Excited levels of the Cornell potential for strangeonium, bounded by tangent power laws

In the continuum in three dimensions, H = −2∇² + V(r), in GeV and GeV⁻¹, for two quarks of mass 0.5, with V(r) = −0.4/r + 0.15r. A level (n,ℓ) has n radial nodes and angular momentum ℓ. Bound (0,5), (1,4), (3,1), (0,6), (2,3), (4,0), (2,8), (8,1) and (0,20), with errors relative to each level's kinetic energy.

Bounds are rounded outwards (lower ones down, upper ones up). Errors and gaps come from the printed numbers.

Here V′ = 0.4/r² + 0.15 is positive, and V″ = −0.8/r³. If V is a convex function of h(r), each tangent c + a h lies below V and bounds every level from below, by min–max. Concavity gives upper bounds. Any contact radius t is valid. The tables round the best t, and give the tangent's a and c, the level in the potential a h, and the bound that results. Errors are measured from the middle of the node count's intervals, in the last table.

For h = −1/r, rV″ + 2V′ = 0.3 is positive, so V is convex in h. Then a = 0.4 + 0.15t² and c = 0.3t. The Coulomb levels give E ≥ c − 0.125a²/N², with N = n + ℓ + 1. This is best where t³V′ = 0.4t + 0.15t³ equals 4N².
level | N | t | a | c | level of a h | lower | error
(0,5) | 6 | 9.8 | 14.806 | 2.9400 | −0.7612 | 2.178 | 12%
(1,4) | 6 | 9.8 | 14.806 | 2.9400 | −0.7612 | 2.178 | 32%
(3,1) | 5 | 8.6 | 11.494 | 2.5800 | −0.6606 | 1.919 | 74%
(0,6) | 7 | 10.9 | 18.222 | 3.2700 | −0.8470 | 2.423 | 9.9%
(2,3) | 6 | 9.8 | 14.806 | 2.9400 | −0.7612 | 2.178 | 50%
(4,0) | 5 | 8.6 | 11.494 | 2.5800 | −0.6606 | 1.919 | 88%
(2,8) | 11 | 14.7 | 32.81 | 4.410 | −1.112 | 3.29 | 30%
(8,1) | 10 | 13.8 | 28.97 | 4.140 | −1.049 | 3.09 | 87%
(0,20) | 21 | 23 | 79.750 | 6.9000 | −1.8027 | 5.097 | 3.5%

For h = r², rV″ − V′ = −1.2/r² − 0.15 is negative, so V is concave in h. Then a = 0.2/t³ + 0.075/t and c = 0.075t − 0.6/t. The oscillator gives E ≤ c + M√(2a), with M = 4n + 2ℓ + 3. This is best where t³V′ = 0.4t + 0.15t³ equals M².
level | M | t | a | c | level of a h | upper | error
(0,5) | 13 | 10.3 | 0.0074646 | 0.7142 | 1.5884 | 2.303 | 4.4%
(1,4) | 15 | 11.4 | 0.0067139 | 0.8024 | 1.7382 | 2.541 | 11%
(3,1) | 17 | 12.4 | 0.0061533 | 0.8816 | 1.8859 | 2.768 | 21%
(0,6) | 15 | 11.4 | 0.0067139 | 0.8024 | 1.7382 | 2.541 | 3.8%
(2,3) | 17 | 12.4 | 0.0061533 | 0.8816 | 1.8859 | 2.768 | 16%
(4,0) | 19 | 13.3 | 0.0057241 | 0.9524 | 2.0329 | 2.986 | 23%
(2,8) | 27 | 16.9 | 0.0044793 | 1.232 | 2.556 | 3.79 | 10%
(8,1) | 37 | 21 | 0.003593 | 1.546 | 3.137 | 4.69 | 21%
(0,20) | 43 | 23 | 0.0032773 | 1.6989 | 3.4813 | 5.181 | 1.3%

For h = r, V″ = −0.8/r³ is negative, so V is concave in h. Then a = 0.4/t² + 0.15 and c = −0.8/t. By scaling, E ≤ c + 2ε(0.5a)^(2/3), where ε is a node-count bound for −∇² + r.
level | ε | t | a | c | level of a h | upper | error
(0,5) | 6.4931 | 10.2 | 0.1538447 | −0.07843 | 2.34882 | 2.2704 | 0.25%
(1,4) | 6.9993 | 11 | 0.153306 | −0.07273 | 2.52602 | 2.4533 | 0.67%
(3,1) | 7.4057 | 11.6 | 0.15297 | −0.0690 | 2.6688 | 2.600 | 2.1%
(0,6) | 7.156 | 11.2 | 0.153189 | −0.07143 | 2.58126 | 2.5099 | 0.18%
(2,3) | 7.5047 | 11.8 | 0.152873 | −0.06780 | 2.70332 | 2.6356 | 1.0%
(4,0) | 7.9442 | 12.5 | 0.15256 | −0.0640 | 2.8577 | 2.794 | 3.1%
(2,8) | 10.383 | 16.4 | 0.151487 | −0.04878 | 3.71749 | 3.6688 | 0.31%
(8,1) | 12.4 | 19.6 | 0.15104 | −0.0408 | 4.4309 | 4.391 | 1.2%
(0,20) | 14.553 | 23 | 0.15075614 | −0.034783 | 5.193728 | 5.15895 | 0.033%

A validated node count gives the true levels. They are shown with the gap between the best bounds above, the uncertified kinetic energy and mean radius, and the local power 1 + rV″/V′ there:
level | E between | envelope gap | ⟨T⟩ | ⟨r⟩ | power
(0,5) | 2.26844 and 2.26845 | 12% | 0.784 | 10.2 | 0.95
(1,4) | 2.44764 and 2.44765 | 33% | 0.844 | 11.0 | 0.96
(3,1) | 2.5807 and 2.5808 | 76% | 0.896 | 11.6 | 0.96
(0,6) | 2.50831 and 2.50832 | 10% | 0.861 | 11.2 | 0.96
(2,3) | 2.62613 and 2.62614 | 51% | 0.904 | 11.8 | 0.96
(4,0) | 2.7639 and 2.7640 | 91% | 0.963 | 12.4 | 0.97
(2,8) | 3.66499 and 3.66500 | 31% | 1.24 | 16.4 | 0.98
(8,1) | 4.3732 and 4.3733 | 88% | 1.48 | 19.5 | 0.99
(0,20) | 5.158386 and 5.158388 | 3.6% | 1.73 | 23.0 | 0.99

Of the eight steps between these levels in order of energy, the envelopes prove (4,0) < (2,8) and (8,1) < (0,20). Convexity in −1/r itself (Baumgartner–Grosse–Martin) puts (1,4) above (0,5), (2,3) above (1,4) and (4,0) above (3,1), in fact by 0.18, 0.18 and 0.18. Concavity in r² puts (1,4) below (0,6) and (3,1) below (2,3), in fact by 0.061 and 0.045.